Ground-state conditions that use the Hamiltonian: 6 electrons in 5 orbitals of formamidine with the three bonds at N1 each 8° out of plane

Formamidine (CH₄N₂, SMILES NC=N, with its heavy atoms numbered from the left), with the three bonds at N1 each 8° out of plane. Bond lengths in Å: N1–C 1.36; N1–H5 1.00. We keep 6 electrons in 5 localized RHF/cc-pVDZ orbitals, and freeze the other 18. Filled in the mean field: 1 = σ(N1–C), 2 = σ(N1–H5), 3 = p(N1). Empty: 4 = σ*(N1–H5), 5 = σ*(N1–C).

H = Σ h_pq E_pq + ½ Σ (pq|rs)(E_pq E_rs − δ_qr E_ps), where E_pq = a_p†a_q + b_p†b_q, and a and b annihilate up and down electrons. Our bounds are for this finite model, defined by these rounded integrals, with h_pq = h_qp, (pq|rs) = (qp|rs) = (rs|pq) and all others zero. Repulsion integrals under 10 were replaced by their mean field. All energies are in millihartree.
h11 = −3755, h22 = −3587, h33 = −3187, h44 = −2458, h55 = −2401, h12 = −209, h13 = −71, h14 = −31, h15 = −466, h23 = −55, h24 = −518, h25 = −52, h34 = −3, h35 = −11, h45 = −29
(11|11) = 803, (11|22) = 478, (11|33) = 562, (11|44) = 452, (11|55) = 705, (22|22) = 776, (22|33) = 536, (22|44) = 682, (22|55) = 455, (33|33) = 625, (33|44) = 494, (33|55) = 519, (44|44) = 667, (44|55) = 431, (55|55) = 685
(12|12) = 21, (13|13) = 56, (14|14) = 21, (15|15) = 163, (23|23) = 44, (24|24) = 165, (25|25) = 21, (34|34) = 23, (35|35) = 26, (45|45) = 19
(11|12) = 15, (11|14) = −14, (11|15) = 49, (11|23) = −11, (11|24) = 123, (11|25) = 34, (11|34) = −12, (11|35) = 13, (22|12) = 27, (22|14) = 29, (22|15) = 114, (22|23) = 10, (22|24) = 57, (22|34) = 13, (22|35) = −13, (33|12) = 15, (33|13) = 25, (33|15) = 114, (33|23) = 22, (33|24) = 128, (33|35) = 10, (33|45) = −20, (44|12) = 15, (44|14) = 21, (44|15) = 110, (44|24) = 15, (44|34) = 11, (55|14) = −13, (55|15) = 13, (55|24) = 118, (55|25) = 26, (55|35) = 11, (55|45) = −12
(12|14) = 17, (12|15) = 15, (12|24) = 13, (12|25) = 15, (12|45) = 14, (13|23) = 22, (13|35) = 24, (14|25) = 12, (14|45) = 17, (15|24) = 53, (15|45) = −11, (23|34) = 25, (24|45) = −12, (25|45) = 16

We want to raise a lower bound on the energy E of the lowest singlet by using that it is an eigenstate, and not just any state. The variational 2-RDM (two-electron reduced density matrix) lower bound, or bootstrap, is a semidefinite program. Its unknowns are the one- and two-body moments (expectation values), and it minimizes ⟨H⟩ under conditions that the true state meets. The moments that it finds, the minimizer, need not be those of any state. They can be taken real, and averaged over spin rotations. They obey the sum rules ⟨N⟩ = 6, ⟨E_pq N⟩ = 6⟨E_pq⟩ and ⟨S²⟩ = 0, with ⟨b_p†a_q S₊⟩ = 0 since S₊ = Σ a_p†b_p annihilates a singlet. The usual conditions are ⟨O†O⟩ ≥ 0 for every O that removes two electrons (the P condition), adds two (Q) or moves one (G), and each splits into a singlet and a triplet block by the spin of O. We first tried the removal, attachment and spin-flip conditions below on top of P, Q and G, with thresholds just under the exact ones, but together they closed under 1% of the gap. So, to give them more to do, we start with P and G alone. At each step we try further conditions, going on to larger ones, up to a limit, if none gains much. We shortlist them by their results, and from that list keep the cheapest that gains at least half as much as the best.

For orbital 1, say, α1 = a1†a1, β1 = b1†b1, α1′ = 1 − α1, n1 = E11, m1 = 2 − n1, S1 is its spin, and z1, s1 and d1 project on zero, single and double occupation. A configuration lists the number of electrons in each orbital. The upper bound comes from a trial state, here the lowest singlet eigenvector, at −12821.266. Its main configurations, with their weights rounded down, are 22200 98.6%, 20220 0.70%, 02202 0.44%, 11211 0.12%. Numbers are computed in floating point unless they are called proved. Proved bounds are rounded outwards. Unproved energies and gains can be off by 1 in their last digit, as we round them so that they add up. Working uses the printed numbers, an expectation value given without working uses the unrounded moments, and a 0 may be a small number rounded.

If O takes the state into sectors whose energies are all at least E + Δ, then ⟨O†[H, O]⟩ ≥ Δ⟨O†O⟩. With O a combination of single annihilators (removal) or creators (attachment), this is a matrix condition on the two-body moments, as in the extended Koopmans theorem. For spin flips, O is a combination of the a_p†b_q, and we add the same inequality for O†, which cancels the three-body terms.

We need proved thresholds Δ. The trial state proves E ≤ −12821.265, and P, Q and G prove these bounds on the neighbouring sectors, all rounded outwards.
Removing an electron gives a doublet, at least −12394.513. So removal energies are at least −12394.513 − (−12821.265) ≥ 426.
Adding an electron gives a doublet, at least −12259.096. So attachment energies are at least −12259.096 − (−12821.265) ≥ 562.
Flipping a spin gives a triplet, at least −12389.721. So spin-flip energies are at least −12389.721 − (−12821.265) ≥ 431.

Step 1. P and G give −12824.524, which leaves a gap of 3.258. We show a few of the moments, rounded, in units of 10⁻⁴. We mostly pick ones that differ a lot from the trial state's, or that a test below depends on.
moment | meaning | trial state | minimizer
d5 | σ*(N1–C) doubly occupied | 48 | 65
m3 | holes in p(N1) | 7 | 37
m3n5 | holes in p(N1) times electrons in σ*(N1–C) | 7 | 63
S2·S3 | spin correlation of σ(N1–H5) and p(N1) | 0 | −15
S2·S5 | spin correlation of σ(N1–H5) and σ*(N1–C) | 3 | 7
E42² | a pair from σ(N1–H5) to σ*(N1–H5) | −1682 | −1750
E51² | a pair from σ(N1–C) to σ*(N1–C) | −1339 | −1430
Against the trial state, the minimizer changes the terms of H that move no electrons by +4.49. Among the others, it saves most on moving a pair from σ(N1–C) to σ*(N1–C) (−1.48), then a pair from σ(N1–H5) to σ*(N1–H5) (−1.11), then two electrons from σ(N1–C) and σ(N1–H5) to σ*(N1–H5) and σ*(N1–C) (−1.09).
With K = n4 + n5 electrons excited, ⟨K(K − 1)⟩/⟨K⟩ would be 1 for double excitations alone. It is 1.01 in the trial state and 1.41 in the minimizer, whose excitations come in larger bunches.

The largest Δ at which each condition holds in the trial state is 462 for removal, 576 for attachment and 542 for spin flips, and in the minimizer 464, 576 and 98. That leaves out the eigenvectors of the right-hand side's matrix with eigenvalues under 0.0001.

At each step we search separately for broken removal, attachment and spin-flip inequalities, and reserve up to two numbered tests for them in this step, and up to one in each later step, even if other kinds of test promise more. To find the other numbered tests, we scan thousands of simple inequalities at the minimizer, and pick a few that it breaks, favouring short ones with a large estimated gain.

(1) This tests the energy of flipping a spin in p(N1), with O = a3†b3. We write out the commutator's largest terms, with the moments as plain numbers, and add the others last.
⟨[O†, [H, O]]⟩ = ⟨(352/3) S2·S3 − (176/3) E23E31 + (448/3) S1·S3 + 45 E32 − 13 E53m2 − (200/3) E43E32 − 64 E53E31 + …⟩ = (352/3)(−0.0015) − (176/3)(−0.0025) + (448/3)(−0.0009) + 45(0.0009) − 13(−0.0021) − (200/3)(−0.0004) − 64(−0.0004) + 0.08 ≈ 0.04
⟨O†O + OO†⟩ = ⟨m3 − 2 z3⟩ = 0.003
With Δ = 431, ⟨[O†, [H, O]]⟩ − Δ⟨O†O + OO†⟩ = 0.04 − 431(0.003) ≈ −1.25, which is impossible. The trial state gives 0.04.

(2) W = S1·S5 − S2·S5 vanishes unless σ*(N1–C) has an unpaired electron. If only orbital 1 has one too, W ≥ −¾, and if only 2 has, W ≥ −¼. If both have, W is 0 in the quartet and ±½√3 in the doublets. So, rounding down, W ≥ −⅞ s5.
⟨⅞ s5 + S1·S5 − S2·S5⟩ = ⅞(6) + (−8) − 7 = −9.75, which is impossible. The trial state gives 0.7.

Erdahl's T1 condition is ⟨O†O + OO†⟩ ≥ 0 for any sum O of products of three annihilators. The three-body terms cancel. T2 is like T1, but for products of a creator followed by two annihilators. Braces limit O to some orbitals.
A condition's cost is its number of Lagrange multipliers: one for an equation or inequality, and r(r + 1)/2 for each spin block with r rows, which makes 1000 for P, Q and G. Its least eigenvalue is that of its matrix at the current minimizer, in the moments' units, with a row for each distinct product of operators. Its gain is the rise in the bound when we add it and solve again.
To search for good orbitals for a type of condition, we estimate the gains of many choices, solve with up to three of the most promising, and list the best. Other candidates may just take the orbitals of a numbered test. In all we solve with 14 conditions, and list 10.
condition | cost | least eigenvalue | gain
(1) alone | 1 | – | 0.111
(2) alone | 1 | – | 0.192
T1 on {2,4} | 3 | −4.5 | 0.056
attachment energies ≥ 562 | 15 | – | 0.000
removal energies ≥ 426 | 15 | – | 0.000
T2 on {2,4} | 39 | −2.9 | 0.116
triplet Q | 55 | −8.8 | 0.304
(2) for every choice of orbitals | 60 | – | 0.280
singlet Q | 120 | −101 | 1.890
spin-flip energies ≥ 431 | 325 | – | 0.125
We keep singlet Q, and the gap falls to 1.368.

Step 2.
moment | meaning | trial state | minimizer
m3 | holes in p(N1) | 7 | 19
n4n5 | electrons in σ*(N1–H5) times electrons in σ*(N1–C) | 14 | 47
S2·S5 | spin correlation of σ(N1–H5) and σ*(N1–C) | 3 | 7
E12E54 | electrons from σ(N1–H5) to σ(N1–C) and from σ*(N1–H5) to σ*(N1–C) | −7 | −20
E41E52 | electrons from σ(N1–C) to σ*(N1–H5) and from σ(N1–H5) to σ*(N1–C) | 112 | −50
⟨K(K − 1)⟩/⟨K⟩ is 1.24, against 1.01 in the trial state.

(3) This tests the amplitude for moving two electrons from σ(N1–H5) and σ*(N1–H5) to σ(N1–C) and σ*(N1–C) with the Q operators u = b1†b5† and v = b2†b4†.
⟨u†u⟩ = ⟨β1′β5′⟩ = ⟨½ m1 − ¼ m1n5 + ⅓ S1·S5⟩ = ½(107) − ¼(207) + ⅓(−8) ≈ −0.9, which is already impossible
⟨v†v⟩ = ⟨β2′β4′⟩ = ⟨½ m2 − ¼ m2n4 + ⅓ S2·S4⟩ = ½(161) − ¼(315) + ⅓(−8) ≈ −0.9, which is already impossible
⟨u†v⟩ = ⟨b1†b5†b4b2⟩ = ⟨⅙ E12E54 − ⅙ E52E14⟩ = ⅙(−20) − ⅙(1) = −3.5
For O = u + v, ⟨O†O⟩ = −0.9 + (−0.9) + 2(−3.5) = −8.8, which is impossible. The trial state gives 0.7.

(4) The spin of σ*(N1–C) can couple to σ(N1–H5) only while that holds one electron, and S2·S5 is −¾ in a singlet and ¼ in a triplet. So S2·S5 ≤ ¼ s2.
⟨¼ s2 − S2·S5⟩ = ¼(11) − 7 = −4.25, which is impossible. The trial state gives 0.8.

We can ask that a few orbitals have a positive reduced density matrix, with only the electron numbers and spins that the other orbitals can complete. Its higher moments are new unknowns, shared with any other condition on those orbitals. The stability condition is ⟨[O†, [H, O]]⟩ ≥ 0 for every combination O of the E_pq, which keeps N and S and so can't lower the energy. A density matrix has a row for each allowed state. Higher moments are chosen to make the least eigenvalue as large as possible, even where kept conditions share them.
We solve with 15 conditions, and list 11.
condition | cost | least eigenvalue | gain
(3) alone | 1 | – | 0.289
density matrix of {2,5} | 15 | −2.3 | 0.132
attachment energies ≥ 562 | 15 | – | 0.000
removal energies ≥ 426 | 15 | – | 0.000
(4) for every choice of orbitals | 20 | – | 0.151
(3) for every choice of orbitals | 30 | – | 0.314
T1 on {1,3,5} | 37 | −2.1 | 0.116
T2 on {2,5} | 39 | −4.7 | 0.082
triplet Q | 55 | −4.5 | 0.405
stability condition | 325 | – | 0.000
spin-flip energies ≥ 431 | 325 | – | 0.000
The last addition has raised the gain of triplet Q from 0.304 to 0.405. We keep (3) alone, and the gap falls to 1.079.

Step 3. The unit is now 10⁻⁵.
moment | meaning | trial state | minimizer
z2 | σ(N1–H5) empty | 719 | 759
m1n4 | holes in σ(N1–C) times electrons in σ*(N1–H5) | 175 | 415
m3n5 | holes in p(N1) times electrons in σ*(N1–C) | 70 | 213
n4n5 | electrons in σ*(N1–H5) times electrons in σ*(N1–C) | 142 | 514
E42² | a pair from σ(N1–H5) to σ*(N1–H5) | −16824 | −17269
⟨K(K − 1)⟩/⟨K⟩ is 1.29, against 1.01 in the trial state.

(5) W = S2·S4 − S2·S5 vanishes unless σ(N1–H5) has an unpaired electron. If only orbital 4 has one too, W ≥ −¾, and if only 5 has, W ≥ −¼. If both have, W is 0 in the quartet and ±½√3 in the doublets. So, rounding down, W ≥ −⅞ s2.
⟨⅞ s2 + S2·S4 − S2·S5⟩ = ⅞(101) + (−69) − 46 ≈ −26.6, which is impossible. The trial state gives 17.2.

(6) An odd number of electrons in σ(N1–C), p(N1) and σ*(N1–C) leaves a net spin. With Y = m1 + m3 − n5 − 1 and T = S1 + S3 + S5, Y + 2Tz is odd, so its square is at least 1, and averaging over rotations gives 3Y² + 4T² ≥ 3.
⟨Y²⟩ = ⟨1 − m1 − m3 + 3 n5 + 2 z1 + 2 z3 + 2 d5 + 2 m1m3 − 2 m1n5 − 2 m3n5⟩ = 100000 − 1080 − 144 + 3(1141) + 2(489) + 2(68) + 2(522) + 2(79) − 2(2079) − 2(213) = 99931
⟨T²⟩ = ⟨¾ s1 + ¾ s3 + ¾ s5 + 2 S1·S3 + 2 S1·S5 + 2 S3·S5⟩ = ¾(101) + ¾(8) + ¾(98) + 2(1) + 2(−69) + 2(−3) = 13.25
⟨3Y² + 4T² − 3⟩ = 3(99931) + 4(13.25) − 300000 = −154, which is impossible. The trial state gives 301. Mixing in 154/455 ≈ 34% of the trial state would repair it, so alone it can close at most that much of the gap.

T2′ extends T2 by letting each of its two squares add its own single annihilators, on any of the same orbitals, to O. Three sets in braces give the orbitals for each of O's three factors.
We solve with 19 conditions, and list 11.
condition | cost | least eigenvalue | gain
(6) alone | 1 | – | 0.009
(6) for every choice of orbitals | 10 | – | 0.025
attachment energies ≥ 562 | 15 | – | 0.000
removal energies ≥ 426 | 15 | – | 0.000
T1 on {1,3,5} | 37 | −16 | 0.057
T2 on {2,5} | 39 | −18 | 0.002
triplet Q | 55 | −18 | 0.116
(5) for every choice of orbitals | 60 | – | 0.036
T2′ on {2,5} | 81 | −49 | 0.014
T2 on {4,5}†{1,2}{4,5} | 172 | −90 | 0.477
spin-flip energies ≥ 431 | 325 | – | 0.000
The last addition has cut the gain of T2 on {2,5} from 0.082 to 0.002. We keep T2 on {4,5}†{1,2}{4,5}, and the gap falls to 0.602.

Step 4. The unit is now 10⁻⁴.
moment | meaning | trial state | minimizer
m3 | holes in p(N1) | 7 | 16
m1m2 | holes in σ(N1–C) times holes in σ(N1–H5) | 15 | 26
n4n5 | electrons in σ*(N1–H5) times electrons in σ*(N1–C) | 14 | 27
E42² | a pair from σ(N1–H5) to σ*(N1–H5) | −1682 | −1710
E23E31 | electrons from p(N1) to σ(N1–H5) and from σ(N1–C) to p(N1) | 0 | −10
Against the trial state, the minimizer changes the terms of H that move no electrons by +1.17. Among the others, it saves most on moving a pair from σ(N1–H5) to σ*(N1–H5) (−0.45), then an electron from σ(N1–C) to σ(N1–H5) (−0.21), then a pair from p(N1) to σ*(N1–C) (−0.20).

(7) This tests the amplitude for moving two electrons from σ(N1–C) and σ*(N1–H5) to σ(N1–H5) and σ*(N1–C) with the T2′ operators u = E21a5, v = E45a5, w = E12a5 and x = m2a5, writing (u,v) for ⟨u†v + vu†⟩.
(u,u) = ⟨m1 − ½ m1m2 − ½ m1n5 + ½ m2n5 − 2 S1·S2⟩ = 105 − ½(26) − ½(198) + ½(26) − 2(−3) = 12
(v,v) = ⟨½ n4 + d5 − ½ n4n5⟩ = ½(172) + 50 − ½(27) = 122.5
(w,w) = ⟨m2 − ½ m1m2 + ½ m1n5 − ½ m2n5 − 2 S1·S2⟩ = 163 − ½(26) + ½(198) − ½(26) − 2(−3) = 242
(x,x) = ⟨m2 + 2 z2⟩ = 163 + 2(75) = 313
(u,v) = ⟨½ E21E54⟩ = ½(−83) = −41.5
(u,w) = ⟨E21²⟩ = 27
(u,x) = ⟨E21 + m2E21 − ½ E21n5⟩ = 22 + 12 − ½(10) = 29
(v,w) = ⟨½ E12E54⟩ = ½(−9) = −4.5
(v,x) = ⟨½ E54m2⟩ = ½(3) = 1.5
(w,x) = ⟨m2E21 + ½ E21n5⟩ = 12 + ½(10) = 17
For O = 10u + 3v − w − x, (O,O) = 100(12) + 9(122.5) + 242 + 313 + 60(−41.5) − 20(27) − 20(29) − 6(−4.5) − 6(1.5) + 2(17) = −700.5, which is impossible. The trial state gives 329.

(8) This tests the amplitude for moving an electron from σ(N1–C) to σ(N1–H5) with the Q operators u = b1†b3† and v = b2†b3†.
⟨u†u⟩ = ⟨β1′β3′⟩ = ⟨¼ m1m3 + ⅓ S1·S3⟩ = ¼(2) + ⅓(0) = 0.5
⟨v†v⟩ = ⟨β2′β3′⟩ = ⟨¼ m2m3 + ⅓ S2·S3⟩ = ¼(1) + ⅓(−1) ≈ −0.1, which is already impossible
⟨u†v⟩ = ⟨−b2†b1β3′⟩ = ⟨−⅙ E21m3 − ⅙ E23E31⟩ = −⅙(−8) − ⅙(−10) = 3
For O = u − v, ⟨O†O⟩ = 0.5 + (−0.1) − 2(3) = −5.6, which is impossible. The trial state gives 0.

We solve with 13 conditions, and list 9.
condition | cost | least eigenvalue | gain
(7) with any coefficients | 10 | −5.9 | 0.030
removal energies ≥ 426 | 15 | – | 0.000
attachment energies ≥ 562 | 15 | – | 0.000
(8) for every choice of orbitals | 30 | – | 0.046
T1 on {2,3,4} | 37 | −0.31 | 0.001
T2 on {1,2} | 39 | 2.1 | 0.000
triplet Q | 55 | −3.4 | 0.198
(7) for every choice of orbitals | 120 | – | 0.028
spin-flip energies ≥ 431 | 325 | – | 0.000
The last addition has raised the gain of triplet Q from 0.116 to 0.198. We keep triplet Q, and the gap falls to 0.404.

Step 5.
moment | meaning | trial state | minimizer
m3 | holes in p(N1) | 7 | 13
m1n4 | holes in σ(N1–C) times electrons in σ*(N1–H5) | 18 | 28
n4n5 | electrons in σ*(N1–H5) times electrons in σ*(N1–C) | 14 | 30
E42² | a pair from σ(N1–H5) to σ*(N1–H5) | −1682 | −1706
E41E52 | electrons from σ(N1–C) to σ*(N1–H5) and from σ(N1–H5) to σ*(N1–C) | 112 | 90

We solve with 26 conditions, and list 12. From a long list like this one we also drop some at random, but never the best of all.
condition | cost | least eigenvalue | gain
removal energies ≥ 426 | 15 | – | 0.000
attachment energies ≥ 562 | 15 | – | 0.000
(8) for every choice of orbitals | 30 | – | 0.000
T1 on {2,3,4} | 37 | −0.71 | 0.005
T2 on {1,2} | 39 | 3.2 | 0.000
spin-flip energies ≥ 431 | 325 | – | 0.000
T1 on {4,5}{2,4,5}{1,2,3,5} | 328 | −2.9 | 0.078
T2 on {1,2,5} | 423 | −1.5 | 0.033
density matrix of {1,2,4,5} | 475 | −0.39 | 0.376
T2′ on {2,5}†{2,5}{1,4,5} | 520 | −2.9 | 0.094
all of T1 | 875 | −5.1 | 0.322
T2 on {1,2,4,5}†{2,5}{1,4,5} | 1200 | −3.9 | 0.228
The last addition has raised the gain of T1 on {2,3,4} from 0.001 to 0.005. We keep the density matrix of {1,2,4,5}, and the gap falls to 0.028.

How much does the threshold matter? The least spin-flip energy, from the sectors' lowest eigenvalues, is 538.1. We impose the spin-flip condition with several thresholds, valid or not.
Δ | bound at the start | with our other additions
331 | −12824.407 | −12821.294
431 | −12824.399 | −12821.294
547 | −12824.018 | −12821.242
562 | −12811.238 | over 100 above the trial state
642 | over 100 above the trial state | over 100 above the trial state
From Δ = 547 on, a result lies above the trial state's −12821.266. So a threshold that is only guessed can give a false bound.

Our five additions cost 823. Leaving out each addition in turn would lose 0.553, 0.000, 0.000, 0.006 and 0.376. So T2 on {4,5}†{1,2}{4,5}, for one, could now be dropped. For comparison, P, Q and G leave 0.963 alone, or 0.002 with all of T2′.

For the conditions that we kept, the Lagrange multipliers write H as a constant plus terms with nonnegative expectation values (a sum-of-squares certificate, too long to print). Rounding them and the trial state, checking in exact arithmetic and rounding the result outwards proves −12821.295 ≤ E ≤ −12821.265.
Evaluating the certificate in the trial state shows where the remaining gap is, rounded so as to add up: 0.003 in P, 0.009 in G, 0.004 in singlet Q, 0.004 in triplet Q and 0.008 in the density matrix of {1,2,4,5}. The other conditions have under 0.001 each.